The third light-hole miniband of a GaAs/AlGaAs superlattice with six layers in 37 nm

At zero in-plane momentum, a light hole's envelope u(z) has H = −(d/dz) p (d/dz) + V, with p = (38.1/m) meV nm² for a relative mass m. These model layers repeat without end:

layer | material | d (nm) | V (meV) | m
1 | Al0.2Ga0.8As | 2.5 | 100 | 0.11
2 | GaAs | 10 | 0 | 0.09
3 | Al0.2Ga0.8As | 1.5 | 100 | 0.11
4 | GaAs | 10 | 0 | 0.09
5 | Al0.2Ga0.8As | 3 | 100 | 0.11
6 | GaAs | 10 | 0 | 0.09

Enclose miniband 3 for all Bloch vectors, in meV.

All bounds are rounded outwards (lower ones down, upper ones up). Widths, gaps and percentages come from the printed bounds.

A free (Neumann) cut lets u jump, so it can only lower the levels. A hard (Dirichlet) one forces u = 0, and can only raise them. Neither leaves any dependence on the Bloch vector. Cutting all six interfaces leaves boxes with levels V + p(jπ/d)², from j = 0 if free and j = 1 if hard. Here p ≈ 346.4, 423.3, 346.4, 423.3, 346.4, 423.3 and pπ²/d² ≈ 547, 41.8, 1519, 41.8, 380, 41.8. Rounded outwards, the free levels start 0, 0, 0, 41 and the hard ones 42, 42, 42, 168.

Cutting through the middles of layers 1, 3 and 5 leaves three wells.

between layers | lowest free levels ≥ | lowest hard levels ≤
1 and 3 | 11.8, 56.7 | 28.1, 112.8
3 and 5 | 12.3, 57.7 | 27.3, 109.5
5 and 1 | 14.2, 59.9 | 25.4, 101.9

Sorted, these put miniband 3 in [14.2, 28.1] and miniband 4 above 56.7, which proves a gap between them.

Each level is certified by a count. A layer's solution with end values u and w gives ⟨H − E⟩ = a(u² + w²) − 2buw, where q = √(|E − V|/p), a = pq cot qd and b = pq/sin qd (hyperbolic if E < V). Adding these forms gives an exact Schur complement, a cyclic matrix in which neighbouring interfaces couple by −b (the last by +b if u is antiperiodic). So the levels below E number Σ ⌊qd/π⌋, over layers with E > V, plus that matrix's negative pivots (Wittrick–Williams).

By Floquet theory the bottom of miniband 3 is the third periodic level. At E = 23.4, with p and q unrounded in the later columns:

layer | E − V | q | qd | a | b
1 | −76.6 | 0.4703 | 1.176 | 197.18 | 111.12
2 | 23.4 | 0.2351 | 2.351 | −98.52 | 140.04
3 | −76.6 | 0.4703 | 0.705 | 268.00 | 212.82
4 | 23.4 | 0.2351 | 2.351 | −98.52 | 140.04
5 | −76.6 | 0.4703 | 1.411 | 183.50 | 84.50
6 | 23.4 | 0.2351 | 2.351 | −98.52 | 140.04

From the interface before layer 1, the diagonal is 98.66, 98.66, 169.48, 169.48, 84.98, 84.98 and the corner entry −140.04. These rounded entries have pivots 98.7, −26.5, 910, 120, −78.9, 5.1, of the same signs as the exact ones, so the count is 0 + 2 = 2 and the bottom is above 23.4.

The top of miniband 3 is the third antiperiodic level. At E = 27:

layer | E − V | q | qd | a | b
1 | −73 | 0.4591 | 1.148 | 194.63 | 112.23
2 | 27 | 0.2525 | 2.525 | −150.99 | 185.01
3 | −73 | 0.4591 | 0.689 | 266.30 | 213.62
4 | 27 | 0.2525 | 2.525 | −150.99 | 185.01
5 | −73 | 0.4591 | 1.377 | 180.63 | 85.68
6 | 27 | 0.2525 | 2.525 | −150.99 | 185.01

From the interface before layer 1, the diagonal is 43.64, 43.64, 115.31, 115.31, 29.64, 29.64 and the corner entry 185.01. These rounded entries have pivots 43.6, −245, 255, −63.6, 568, −11.3, of the same signs as the exact ones, so the count is 0 + 3 = 3 and the top is below 27.

Bisecting on the same count gives the levels for each choice of cut:

cut at | bottom ≥ | top ≤ | excess over the last row's width | time
every interface | 0 | 42 | 1093% | –
every barrier | 14.2 | 28.1 | 295% | 0.2 s
middle of layer 1 only | 22.46 | 27.08 | 31% | 48 ms on average
middle of layer 2 only | 22.7 | 57.9 | 900% | –
middle of layer 3 only | 20.59 | 26.96 | 81% | –
middle of layer 4 only | 21.7 | 57.7 | 923% | –
middle of layer 5 only | 23.15 | 27.01 | 9.7% | –
middle of layer 6 only | 20.5 | 58.1 | 968% | –
no cut | 23.43 | 26.95 | – | 36 ms

The free cut in layer 3 loses about 2.8 at the bottom. Adding γu² just after it and subtracting γu² just before it changes nothing in the uncut crystal, but makes the bound 23.38 at γ = −930, 23.43 at γ = −1900 and 23.42 at γ = −3700 meV nm. These γ are chosen from the uncut crystal's edge state, as about half, once and twice its p(du/dz)/u ≈ −1852 there.

With no cut, the bottom is also at most 23.44 and the top at least 26.94, so the width lies in [3.50, 3.52]. Miniband 2 ends in [20.51, 20.52], so the gap below lies in [2.91, 2.93]. Miniband 4 starts in [58.12, 58.13], so the gap above lies in [31.17, 31.19].